Casimir bounds for a Heisenberg magnet in a field on an infinite decorated chain of four sites per cell

Site i has spin sᵢ and spin vector Sᵢ (ħ = 1). H is the sum of h over all shifts of the site numbers by multiples of 4. Enclose the ground-state energy per cell, e₀, for
  h = S₁·S₃ + S₁·S₄ + 3S₁·S₆ + S₂·S₃ + S₂·S₆ + S₂·S₇ + S₄·S₅ − 8(S₁ᶻ + S₂ᶻ + S₃ᶻ + S₄ᶻ), with spin 3/2 on sites 1, 2 and 3; 1/2 on site 4

Giving each term its own lowest eigenvalue, e₀ ≥ −275/4. Larger blocks can do better, and the addition of angular momenta solves some of them. Translates of a term count as the same term.

If the spins of two groups of sites add up to p ≥ q, the scalar product of their spin vectors is at least −q(p + 1). Two groups of sites whose spins add up to p and q have, at total spin S, a scalar product of at least [S(S+1) − p(p+1) − q(q+1)]/2. When a block's field μ equals one of its allowed values of S, S(S+1)/2 − μS is least there. Allowing single bonds to take shares of the field, write h as the sum of the left sides in
  −S₃ᶻ ≥ −3/2
  6(−S₄ᶻ) ≥ −3
  S₅·S₄ ≥ −(1/2)·(5/2) = −5/4
  S₁·S₃ − 3(S₁ + S₃)ᶻ ≥ (12 − 2·(15/4))/2 − 9 = −27/4
  S₁·S₄ − 2(S₁ + S₄)ᶻ ≥ (6 − 15/4 − 3/4)/2 − 4 = −13/4
  3[S₁·S₆ − (S₁ + S₆)ᶻ] ≥ 3[(2 − 2·(15/4))/2 − 1] = −45/4
  (1/2)S₆·S₂ ≥ −(1/2)·(3/2)·(5/2) = −15/8
  (1/2)[S₆·S₂ − (S₂ + S₆)ᶻ] ≥ (1/2)[(2 − 2·(15/4))/2 − 1] = −15/8
  S₂·S₃ − 2(S₂ + S₃)ᶻ ≥ (6 − 2·(15/4))/2 − 4 = −19/4
  S₂·S₇ − 2(S₂ + S₇)ᶻ ≥ −19/4
The shared terms add up: −1 − 1·3 − 1·2 − 1·2 = −8 for S₃ᶻ; −6 − 1·2 = −8 for S₄ᶻ; −1·3 − 1·2 − 3 = −8 for S₁ᶻ; −3 − (1/2)·2 − 1·2 − 1·2 = −8 for S₂ᶻ; 1/2 + 1/2 = 1 for S₂·S₆. So e₀ ≥ −161/4 = −40.25.

Allowing stars (a site with some of its neighbours), write h as the sum of the left sides in
  2(−S₄ᶻ) ≥ −1
  (1/8)[S₁·S₆ − (S₁ + S₆)ᶻ] ≥ (1/8)[(2 − 2·(15/4))/2 − 1] = −15/32
  (39/16)[S₁·S₆ − 2(S₁ + S₆)ᶻ] ≥ (39/16)[(6 − 2·(15/4))/2 − 4] = −741/64
  (1/8)[S₆·S₂ − 2(S₂ + S₆)ᶻ] ≥ (1/8)[(6 − 2·(15/4))/2 − 4] = −19/32
  S₅·(S₄ + S₇ + S₈) − 3(S₄ + S₅ + S₇ + S₈)ᶻ ≥ (12 − 15/4 − 35/4)/2 − 9 = −37/4
  S₂·(S₃ + S₇) − (5/2)(S₂ + S₃ + S₇)ᶻ ≥ (35/4 − 15/4 − 12)/2 − 25/4 = −39/4
  (7/16)S₆·(S₁ + S₂ + S₁₀) ≥ −(7/16)·(3/2)·(11/2) = −231/64
Here −2 − 1·6 = −8 for S₄ᶻ; 1/8 + 39/16 + 7/16 = 3 for S₁·S₆; −1/8 − (39/16)·2 − 1·3 = −8 for S₁ᶻ; −1/8 − (39/16)·2 − (1/8)·4 − 1·(5/2) = −8 for S₂ᶻ; 1/8 + (7/16)·2 = 1 for S₂·S₆; −1·3 − 1·5 = −8 for S₃ᶻ. So e₀ ≥ −145/4 = −36.25.

Over all pairs of a group with total spin S, Σ Sᵢ·Sⱼ = [S(S+1) − Σ sᵢ(sᵢ+1)]/2. Allowing fully connected groups, write h as the sum of the left sides in
  2(−S₃ᶻ) ≥ −3
  2[S₁·S₆ − (S₁ + S₆)ᶻ] ≥ 2[(2 − 2·(15/4))/2 − 1] = −15/2
  S₁·S₆ − 2(S₁ + S₆)ᶻ ≥ −19/4
  S₅·(S₄ + S₇ + S₈) − 4(S₄ + S₅ + S₇ + S₈)ᶻ ≥ (20 − 15/4 − 35/4)/2 − 16 = −49/4
  (1/2)[S₂·S₆ + S₂·S₇ + S₆·S₇ − (3/2)(S₂ + S₆ + S₇)ᶻ] ≥ (1/2)[(15/4 − 3·(15/4))/2 − 9/4] = −3
  (1/2)[S₂·S₆ + S₂·S₇ + S₆·S₇ − (5/2)(S₂ + S₆ + S₇)ᶻ] ≥ (1/2)[(35/4 − 3·(15/4))/2 − 25/4] = −15/4
Here −2 − 1·4 − (1/2)·(3/2) − (1/2)·(5/2) = −8 for S₃ᶻ; 2 + 1 = 3 for S₁·S₆; −2 − 1·2 − 1·4 = −8 for S₁ᶻ; −2 − 1·2 − (1/2)·3 − (1/2)·5 = −8 for S₂ᶻ; −1·8 = −8 for S₄ᶻ; 1/2 + 1/2 = 1 for S₂·S₆, S₂·S₇, S₂·S₃. So e₀ ≥ −137/4 = −34.25. Allowing bipartite blocks (two groups with every bond between them) gains nothing.

For an upper bound, take the state, repeated every four sites, with
  S₁ and S₆ coupled to spin 1 up, with scalar product −11/4 and ⟨S₁ᶻ⟩ = ⟨S₆ᶻ⟩ = 1/2
  S₃ᶻ = 3/2, S₄ᶻ = 1/2
The moments follow from a rule: if spins p and q are coupled to total spin S with Sᶻ = S, the first has the mean z component [S(S+1) + p(p+1) − q(q+1)]/(2S + 2). A bond between separate factors of the state gives ⟨Sᵢᶻ⟩⟨Sⱼᶻ⟩. This gives ⟨h⟩ = (1/2)·(3/2) + (1/2)·(1/2) + 3·(−11/4) + (1/2)·(3/2) + (1/2)·(1/2) + (1/2)·(3/2) + (1/2)·(1/2) − 8·3 = −117/4 = −29.25.

Hence −34.25 ≤ e₀ ≤ −29.25, a gap of 17% of the trial energy's depth below the spectrum's mean (at 0).